A Lovász matrix for six Pauli strings on two qubits

Each site has a spin ½ with Pauli matrices X, Y, Z, and a string is a product of these. Enclose the lowest eigenvalue E₀ of
  (a) H = −Z₂ − Z₁X₂ + 2Y₁X₂ + Z₁Z₂ + Y₁Z₂ − 2Y₁Y₂
  (b) H = Z₂ − Z₁X₂ + Y₁X₂ + Z₁Z₂ − Y₁Z₂ − Y₁Y₂
  (c) H = −2Z₂ + Z₁X₂ − Y₁X₂ + 2Z₁Z₂ − 2Y₁Z₂ − Y₁Y₂

Bounds are rounded outwards (lower ones down, upper ones up). Percentages come from the rounded numbers as printed.

(a) These terms anticommute:
  Z₂ with Z₁X₂, Y₁X₂, Y₁Y₂
  Z₁X₂ with Y₁X₂, Z₁Z₂
  Y₁X₂ with Y₁Z₂, Y₁Y₂
  Z₁Z₂ with Y₁Z₂
  Y₁Z₂ with Y₁Y₂
On any set of mutually anticommuting strings P, Σ⟨P⟩² ≤ 1, because the operator Σ⟨P⟩P has the mean Σ⟨P⟩² and squares to that same number. These inequalities can be added with weights. The weighted sets
  1 × {Z₂, Z₁X₂, Y₁X₂}
  3 × {Z₁X₂, Z₁Z₂}
  4 × {Y₁X₂, Y₁Z₂, Y₁Y₂}
  3 × {Z₂, Y₁X₂, Y₁Y₂}
add up to 4⟨Z₂⟩² + 4⟨Z₁X₂⟩² + 8⟨Y₁X₂⟩² + 3⟨Z₁Z₂⟩² + 4⟨Y₁Z₂⟩² + 7⟨Y₁Y₂⟩² ≤ 11. By Cauchy–Schwarz, with each squared coupling divided by its coefficient in that sum,
  ⟨H⟩² ≤ 11·(1/4 + 1/4 + 4/8 + 1/3 + 1/4 + 4/7) = 1991/84,
so E₀ ≥ −4.8686.

The strings Z₁X₂, Z₂, Y₁Y₂, Y₁Z₂, Z₁Z₂ form an odd cycle in which only neighbours anticommute, so such sets need not be optimal. Write H = Σ hₖPₖ, in the order of H's terms. For a real symmetric N ⪰ 0, the operator Σ NₖₗPₖPₗ is a sum of squares, and the entries of anticommuting pairs drop out of it. With Nₖₗ = −5hₖhₗ for commuting pairs, take N =
  [6, 1, −4, 5, 5, 1]
  [1, 10, 6, −8, 5, −10]
  [−4, 6, 8, −10, −1, −8]
  [5, −8, −10, 13, 1, 10]
  [5, 5, −1, 1, 7, −4]
  [1, −10, −8, 10, −4, 12]
It is positive semidefinite, since
  xᵀNx = (1/6)(6x₁ + x₂ − 4x₃ + 5x₄ + 5x₅ + x₆)² + (1/48)(20x₂ + 16x₃ − 20x₄ + 7x₅ − 22x₆)² + (1/8)(−2x₂ + 2x₄ − x₅)² + (x₂ + x₅ − x₆)² + (1/48)(−5x₅ + 6x₆)² + (1/6)x₅².
All cross terms cancel in 5H² + Σ NₖₗPₖPₗ = 5·12 + 56. So H² ≤ 116/5 and E₀ ≥ −4.8167.

For an upper bound, take the state (unnormalized, with Z = 1 on ↑):
  (2 + 2i)|↑↑⟩ + (3 + 4i)|↑↓⟩ + 7|↓↑⟩ + (−2 − i)|↓↓⟩ on sites 1 and 2, with ⟨Z₂⟩ = 9/29, ⟨Y₁X₂⟩ = −52/87, ⟨Y₁Y₂⟩ = 18/29, ⟨Y₁Z₂⟩ = −38/87, ⟨Z₁X₂⟩ = 56/87, ⟨Z₁Z₂⟩ = −61/87
This gives ⟨H⟩ = −9/29 − 56/87 + 2·(−52/87) − 61/87 − 38/87 − 2·(18/29) = −394/87 ≤ −4.5287.

Hence −4.8167 ≤ E₀ ≤ −4.5287, a gap of 6.4% of the trial energy's depth below the spectrum's mean (at 0). Numerically (uncertified) E₀ ≈ −4.5517, so the lower bound has 92% of the slack.

(b) The weighted sets
  3 × {Z₂, Z₁X₂, Y₁X₂}
  2 × {Z₁X₂, Z₁Z₂}
  2 × {Z₁Z₂, Y₁Z₂}
  3 × {Y₁X₂, Y₁Z₂, Y₁Y₂}
  2 × {Z₂, Y₁X₂, Y₁Y₂}
add up to 5⟨Z₂⟩² + 5⟨Z₁X₂⟩² + 8⟨Y₁X₂⟩² + 4⟨Z₁Z₂⟩² + 5⟨Y₁Z₂⟩² + 5⟨Y₁Y₂⟩² ≤ 12. By Cauchy–Schwarz,
  ⟨H⟩² ≤ 12·(1/5 + 1/5 + 1/8 + 1/4 + 1/5 + 1/5) = 141/10,
so E₀ ≥ −3.7550.

With Nₖₗ = −4hₖhₗ for commuting pairs, take N =
  [5, −2, 3, −4, 4, −1]
  [−2, 5, 1, −1, −4, −4]
  [3, 1, 3, −4, 1, −3]
  [−4, −1, −4, 6, −1, 4]
  [4, −4, 1, −1, 5, 2]
  [−1, −4, −3, 4, 2, 5]
It is positive semidefinite, since
  xᵀNx = (1/3)(3x₁ + x₂ + 3x₃ − 4x₄ + x₅ − 3x₆)² + (1/6)(x₂ + 2x₄ + x₅)² + (1/2)(2x₁ − 3x₂ + 3x₅ + 2x₆)².
All cross terms cancel in 4H² + Σ NₖₗPₖPₗ = 4·6 + 29. So H² ≤ 53/4 and E₀ ≥ −√53/2 ≥ −3.6401.

For an upper bound, take the state:
  2|↑↑⟩ + 7|↑↓⟩ + (3 − i)|↓↑⟩ + (−2 − 2i)|↓↓⟩ on sites 1 and 2, with ⟨Z₂⟩ = −43/71, ⟨Y₁X₂⟩ = −22/71, ⟨Y₁Y₂⟩ = 50/71, ⟨Y₁Z₂⟩ = 24/71, ⟨Z₁X₂⟩ = 36/71, ⟨Z₁Z₂⟩ = −47/71
This gives ⟨H⟩ = −43/71 − 36/71 − 22/71 − 47/71 − 24/71 − 50/71 = −222/71 ≤ −3.1267.

Hence −3.6401 ≤ E₀ ≤ −3.1267, a gap of 16% of the trial energy's depth below the spectrum's mean (at 0). Numerically E₀ ≈ −3.1623, so the lower bound has 93% of the slack.

(c) The weighted sets
  1 × {Z₂, Z₁X₂, Y₁X₂}
  2 × {Z₁Z₂, Y₁Z₂}
  1 × {Z₂, Y₁X₂, Y₁Y₂}
add up to 2⟨Z₂⟩² + ⟨Z₁X₂⟩² + 2⟨Y₁X₂⟩² + 2⟨Z₁Z₂⟩² + 2⟨Y₁Z₂⟩² + ⟨Y₁Y₂⟩² ≤ 4. By Cauchy–Schwarz,
  ⟨H⟩² ≤ 4·(4/2 + 1 + 1/2 + 4/2 + 4/2 + 1) = 34,
so E₀ ≥ −√34 ≥ −5.8310.

With Nₖₗ = −5hₖhₗ for commuting pairs, take N =
  [24, −8, 10, 20, −20, 6]
  [−8, 10, −1, −2, 10, 5]
  [10, −1, 5, 10, −7, 5]
  [20, −2, 10, 20, −14, 10]
  [−20, 10, −7, −14, 19, −1]
  [6, 5, 5, 10, −1, 9]
It is positive semidefinite, since
  xᵀNx = (1/5)(10x₁ − x₂ + 5x₃ + 10x₄ − 7x₅ + 5x₆)² + (2x₁ − 3x₂ − 3x₅ − 2x₆)² + (1/5)(−2x₂ + x₅)².
All cross terms cancel in 5H² + Σ NₖₗPₖPₗ = 5·15 + 87. So H² ≤ 162/5 and E₀ ≥ −9√10/5 ≥ −5.6921.

For an upper bound, take the state:
  −2i|↑↑⟩ + |↑↓⟩ + 5|↓↑⟩ + |↓↓⟩ on sites 1 and 2, with ⟨Z₂⟩ = 27/31, ⟨Y₁X₂⟩ = 4/31, ⟨Y₁Y₂⟩ = 10/31, ⟨Y₁Z₂⟩ = 20/31, ⟨Z₁X₂⟩ = −10/31, ⟨Z₁Z₂⟩ = −21/31
This gives ⟨H⟩ = −2·(27/31) − 10/31 − 4/31 + 2·(−21/31) − 2·(20/31) − 10/31 = −160/31 ≤ −5.1612.

Hence −5.6921 ≤ E₀ ≤ −5.1612, a gap of 10% of the trial energy's depth below the spectrum's mean (at 0). Numerically E₀ ≈ −5.2121, so the lower bound has 90% of the slack.